Size consistency of a 2-RDM bound: one N–O π bond of nitrous acid with its O1–N–O3 angle at 120°, far from the π electrons of 1,3-pentadiene with its C4–C5 bond stretched to 2.90 Å

A. Nitrous acid (HNO₂, SMILES ON=O, with its heavy atoms numbered from the left), with its O1–N–O3 angle set to 120°. Bond lengths in Å: N–O3 1.19. We keep 2 electrons in 2 localized RHF/cc-pVDZ orbitals, and freeze the other 22. Filled in the mean field: 1 = π(N–O3). Empty: 2 = π*(N–O3).

B. 1,3-pentadiene (C₅H₈, SMILES C=C/C=C/C, with its heavy atoms numbered from the left), with its C4–C5 bond stretched from 1.49 to 2.90 Å. Bond lengths in Å: C1–C2, C3–C4 1.33. We keep 4 electrons in 4 atom-centred combinations of RHF/6-31G orbitals, and freeze the other 34. They are 3 = p(C1), 4 = p(C2), 5 = p(C3), 6 = p(C4).

H = Σ h_pq E_pq + ½ Σ (pq|rs)(E_pq E_rs − δ_qr E_ps), where E_pq = a_p†a_q + b_p†b_q, and a and b annihilate up and down electrons. Our bounds are for this finite model, defined by these rounded integrals, with h_pq = h_qp, (pq|rs) = (qp|rs) = (rs|pq) and all others zero. All energies are in millihartree.
h11 = −1219, h22 = −789, h33 = −1023, h44 = −1187, h55 = −1187, h66 = −1012, h12 = 68, h34 = −139, h35 = 7, h36 = −1, h45 = −118, h46 = 6, h56 = −140
(11|11) = 604, (11|22) = 551, (22|22) = 594, (33|33) = 604, (33|44) = 331, (33|55) = 203, (33|66) = 139, (44|44) = 631, (44|55) = 315, (44|66) = 203, (55|55) = 631, (55|66) = 331, (66|66) = 612
(12|12) = 168, (34|34) = 6, (45|45) = 4, (56|56) = 6
(11|12) = −68, (22|12) = 38, (33|34) = −12, (33|35) = 2, (33|36) = 5, (33|45) = −3, (33|46) = −1, (33|56) = −2, (44|34) = −14, (44|35) = 1, (44|45) = −6, (44|46) = 2, (44|56) = −4, (55|34) = −4, (55|35) = 2, (55|45) = −6, (55|46) = 1, (55|56) = −13, (66|34) = −2, (66|35) = −1, (66|36) = 4, (66|45) = −3, (66|46) = 2, (66|56) = −11

A and B are so far apart that they don't interact, but we treat them as one system, with one electron added, so N = 7. Does the error of a lower bound add over the two, and how cheaply can we bound the energy E of the lowest doublet to within 0.7, using no density matrix that covers a whole molecule? The variational 2-RDM (two-electron reduced density matrix) lower bound, or bootstrap, is a semidefinite program. Its unknowns are the one- and two-body moments (expectation values), and it minimizes ⟨H⟩ under conditions that the true state meets. The moments that it finds, the minimizer, need not be those of any state. They can be taken real, and averaged over spin rotations, the changes of orbitals' signs that leave H unchanged and a common phase of A's orbitals. For an open shell, averaging over rotations makes the program smaller but the bound weaker. We start with the sum rules ⟨N⟩ = 7, ⟨E_pq N⟩ = 7⟨E_pq⟩ and ⟨S²⟩ = ¾, and with ⟨O†O⟩ ≥ 0 for every O that removes two electrons (the P condition), adds two (Q) or moves one (G). At each step we try further conditions, going on to larger ones, up to a limit, if none gains much. We shortlist them by their results, and from that list keep the cheapest that meets the target, or else the cheapest that gains at least half as much as the best.

For orbital 1, say, α1 = a1†a1, β1 = b1†b1, α1′ = 1 − α1, n1 = E11, m1 = 2 − n1, q1 = n1 − 1, S1 is its spin, and z1 and s1 project on zero and single occupation. A configuration lists the number of electrons in each orbital. The upper bound comes from a trial state, here the lowest doublet eigenvector, at −5015.70. Its main configurations, with their weights rounded down, are 211111 45.8%, 212011 9.9%, 211120 9.4%, 211102 9.1%, 210211 8.8%, 212020 2.5%. Numbers are computed in floating point unless they are called proved. Proved bounds are rounded outwards. Unproved energies and gains can be off by 1 in their last digit, as we round them so that they add up. Working uses the printed numbers, an expectation value given without working uses the unrounded moments, and a 0 may be a small number rounded.

The best way to share the electrons is A with 3 electrons and spin ½, at −1692.41, and B with 4 electrons and spin 0, at −3323.29. On each alone, P, Q and G leave gaps of 0.00 and 1.42, which add up to 1.42. H has no terms that link A and B, so equally good minimizers can differ in the moments that do, and a difference or violation there may cost no energy.

Step 1. P, Q and G give −5055.97, which leaves a gap of 40.27. We show a few of the moments, rounded, in units of 10⁻³. We mostly pick ones that differ a lot from the trial state's, or that a test below depends on.
moment | meaning | trial state | minimizer
m1 | holes in π(N–O3) of A | 8 | 155
q2 | excess electrons in π*(N–O3) of A | 8 | −296
q6 | excess electrons in p(C4) of B | −7 | 133
s2 | π*(N–O3) of A singly occupied | 992 | 680
m1q2 | holes in π(N–O3) of A times excess electrons in π*(N–O3) of A | 8 | 154
E54 | an electron from p(C2) of B to p(C3) of B | 309 | 465
E21² | a pair from π(N–O3) of A to π*(N–O3) of A | 0 | −173
Against the trial state, the minimizer changes the terms of H that move no electrons by −65.1. Among the others, it saves most on moving an electron from p(C2) of B to p(C3) of B (−42.2), then a pair from π(N–O3) of A to π*(N–O3) of A (−29.1).

From the trial state to the minimizer, A's mean number of electrons goes 3.0000 → 2.5495, its variance 0.0000 → 0.0132 and its squared spin 0.7500 → 0.5879. A's energy changes by −99.50, and B's by +59.23.

At each step we separately build a bound on each molecule's own energy, and may reserve a numbered test for one of them, even if other kinds of test promise more. To find the other numbered tests, we scan thousands of simple inequalities at the minimizer, and pick a few that it breaks, favouring short ones with a large estimated gain.

Erdahl's T1 condition is ⟨O†O + OO†⟩ ≥ 0 for any sum O of products of three annihilators. The three-body terms cancel.
(1) This tests the amplitude for moving an electron from π(N–O3) of A to π*(N–O3) of A with the T1 operators u = a1a2b2 and v = a1b1a2, writing (u,v) for ⟨u†v + vu†⟩.
(u,u) = ⟨α1α2β2 + α1′α2′β2′⟩ = ⟨α1′ − α1′α2 − α1′β2 + α2β2⟩ = 77 − 77 − 77 + 12 = −65, which is already impossible
(v,v) = ⟨α1β1α2 + α1′β1′α2′⟩ = ⟨α2 + α1′β1′ − α1′α2 − β1′α2⟩ = 352 + 24 − 77 − 77 = 222
(u,v) = ⟨b2†b1α1′ − b2†b1α2⟩ = −4 − (−22) = 18
For O = 8u − v, (O,O) = 64(−65) + 222 − 16(18) = −4226, which is impossible. The trial state gives 39.

(2) X = m1 − q2, or 3 less the electrons in molecule A, takes integer values, so X² ≥ X.
⟨X⟩ = ⟨m1 − q2⟩ = 155 − (−296) = 451
⟨X²⟩ = ⟨1 + m1 + 2 z1 − s2 − 2 m1q2⟩ = 1000 + 155 + 2(24) − 680 − 2(154) = 215
⟨½X(X − 1)⟩ = ½(215) − ½(451) = −118, which is impossible. The trial state gives 0.

(3) Let F be the part of H on molecule A.
Diagonalizing it for each number of electrons and spin that can occur there, and rounding down to eighths, shows that F is at least: (0, 0) 0, (1, ½) −1229.5, (2, 0) −1867.5, (2, 1) −1625, (3, ½) −1692.5, (4, 0) −950.
With X = n1 + n2 − 3, it follows that F ≥ L = −1692.5 + 175 X. This is a subsystem constraint.
As plain numbers, the minimizer has ⟨F⟩ = −1791.91 and ⟨X⟩ = −0.4505, so ⟨F − L⟩ = −1791.91 + 1692.5 − 175(−0.4505) ≈ −20.57, which is impossible. The trial state gives 0.09.

T2 is like T1, but for products of a creator followed by two annihilators. T2′ extends T2 by letting each of its two squares add its own single annihilators, on any of the same orbitals, to O. Braces limit O to some orbitals. Three sets in braces give the orbitals for each of O's three factors. Doublet or quartet limits O to that spin. We can ask that a few orbitals have a positive reduced density matrix, with only the electron numbers and spins that the other orbitals can complete. Its higher moments are new unknowns, shared with any other condition on those orbitals. A triangle inequality says that the probabilities of an occupation pattern on three spin orbitals and of its opposite have a nonnegative sum.
A condition's cost is its number of Lagrange multipliers: one for an equation or inequality, and r(r + 1)/2 for each spin block with r rows, which makes 2034 for P, Q and G. Its least eigenvalue is that of its matrix at the current minimizer, in the moments' units, with a row for each distinct product of operators. Its gain is the rise in the bound when we add it and solve again. A density matrix has a row for each allowed state. Higher moments are chosen to make the least eigenvalue as large as possible, even where kept conditions share them.
We usually include T1 or T2 on one whole molecule, drawn at random. To search for good orbitals for another condition, we estimate the gains of many choices, solve with up to three of the most promising, and list the best. Other candidates may just take the orbitals of a numbered test. In all we solve with 17 conditions, and list 11.
condition | cost | least eigenvalue | gain
(2) alone | 1 | – | 36.94
(3) alone | 1 | – | 19.79
T1 on {1,2} | 3 | −66 | 37.23
doublet T1 on {1,2} | 3 | −66 | 37.23
(2) for every choice of orbitals | 15 | – | 36.94
(1) for every choice of orbitals | 30 | – | 32.95
T2 on {1,2} | 39 | 51 | 0.00
density matrix of {3,4,5} | 104 | −1.5 | 6.35
T1 on {1,2,3,4} | 220 | −66 | 37.23
T2′ on {3,5}†{3,5}{4,6} | 336 | −11 | 0.96
all triangle inequalities | 440 | −65 | 26.74
We keep (2) alone, and the gap falls to 3.33.

Step 2. The unit is now 10⁻⁴.
moment | meaning | trial state | minimizer
q2 | excess electrons in π*(N–O3) of A | 80 | −1166
q3 | excess electrons in p(C1) of B | 192 | 675
s2 | π*(N–O3) of A singly occupied | 9920 | 8680
E54 | an electron from p(C2) of B to p(C3) of B | 3093 | 3491
E21² | a pair from π(N–O3) of A to π*(N–O3) of A | 0 | −580

A's mean number of electrons goes 3.0000 → 2.8629, its variance 0.0000 → 0.1183 and its squared spin 0.7500 → 0.6587. A's energy changes by −24.66, and B's by +21.33.

(4) This tests the amplitude for moving an electron from π(N–O3) of A to π*(N–O3) of A with the T1 operators u = a1a2b2 and v = a1b1a2.
(u,u) = ⟨α1α2β2 + α1′α2′β2′⟩ = ⟨α1′ − α1′α2 − α1′β2 + α2β2⟩ = 102 − 83 − 92 + 77 = 4
(v,v) = ⟨α1β1α2 + α1′β1′α2′⟩ = ⟨α2 + α1′β1′ − α1′α2 − β1′α2⟩ = 4417 + 68 − 83 − 92 = 4310
(u,v) = ⟨b2†b1α1′ − b2†b1α2⟩ = −9 − (−374) = 365
For O = 11u − v, (O,O) = 121(4) + 4310 − 22(365) = −3236, which is impossible. The trial state gives 0.8.

(5) X = α3 + α4 + α5 + α6 − 2 takes integer values, so X(X − 1) ≥ 0.
⟨½X(X − 1)⟩ = ⟨3 − 2 α3 − 2 α4 − 2 α5 − 2 α6 + α3α4 + α3α5 + α3α6 + α4α5 + α4α6 + α5α6⟩ = 30000 − 2(5338) − 2(5034) − 2(5111) − 2(5203) + 590 + 2883 + 2479 + 2068 + 2775 + 558 = −19, which is impossible. The trial state gives 0.

(6) Let F be the part of H on molecule A.
Diagonalizing it for each number of electrons and spin that can occur there shows that F is at least: (0, 0) 0, (1, ½) −1229.5, (2, 0) −1867.5, (2, 1) −1625, (3, ½) −1692.5, (4, 0) −950.
With X = n1 + n2 − 3 and T = S1 + S2, it follows that F ≥ L = −1784.25 + 400 X + 316 X² + 121 T².
As plain numbers, the minimizer has ⟨F⟩ = −1717.07, ⟨X⟩ = −0.1371, ⟨X²⟩ = 0.1371 and ⟨T²⟩ = 0.6587, so ⟨F − L⟩ = −1717.07 + 1784.25 − 400(−0.1371) − 316(0.1371) − 121(0.6587) ≈ −1.01, which is impossible. The trial state gives 1.09. Mixing in 1.01/2.1 ≈ 48% of the trial state would repair it, so alone it can close at most that much of the gap.

The Brillouin conditions are ⟨[H, E_pq]⟩ = 0, which holds in any eigenstate.
We solve with 15 conditions, and list 9.
condition | cost | least eigenvalue | gain
(6) alone | 1 | – | 0.17
(4) alone | 1 | – | 0.54
(5) alone | 1 | – | 0.10
T1 on {1,2} | 3 | −26 | 0.54
(4) with any coefficients | 3 | −26 | 0.54
Brillouin conditions | 15 | – | 0.00
T2 on {4,5,6}†{3}{4,6} | 99 | −54 | 0.17
density matrix of {3,4,5} | 104 | −4.4 | 1.27
T1 on {3,4,5,6} | 220 | −109 | 3.03
The last addition has cut the gain of T1 on {1,2} from 37.23 to 0.54. We keep T1 on {3,4,5,6}, and the gap falls to 0.30.

In place of our additions, the density matrices of {1,2} and {3,4,5,6} would treat each molecule exactly, cost 861 and leave 0.00. Since H conserves A's number of electrons, we could also fix it with further sum rules, and take the least of the bounds for all possible numbers. For those nearest the trial state's, P, Q and G alone then give −4992.60 for 2, −5017.15 for 3 and −3939.83 for 4.

Our two additions cost 221, and meet the target. Leaving out each addition in turn would lose 13.19 and 3.03. For comparison, P, Q and G would leave 0.21 with all of T1 at a cost of 2695, or 33.23 with all of T2′ at a cost of 30201.

For the member of the multiplet with Sz = S, which S₊ annihilates, instead of the average over rotations, P, Q and G alone would cost 5772 and leave an energy gap of 19.39.

For the conditions that we kept, the Lagrange multipliers write H as a constant plus terms with nonnegative expectation values (a sum-of-squares certificate, too long to print). Rounding them and the trial state, checking in exact arithmetic and rounding the result outwards proves −5016.00 ≤ E ≤ −5015.69.
Evaluating the certificate in the trial state shows where the remaining gap is, rounded so as to add up: 0.12 in Q, 0.13 in G and 0.05 in T1 on {3,4,5,6}. The other conditions have under 0.01 each.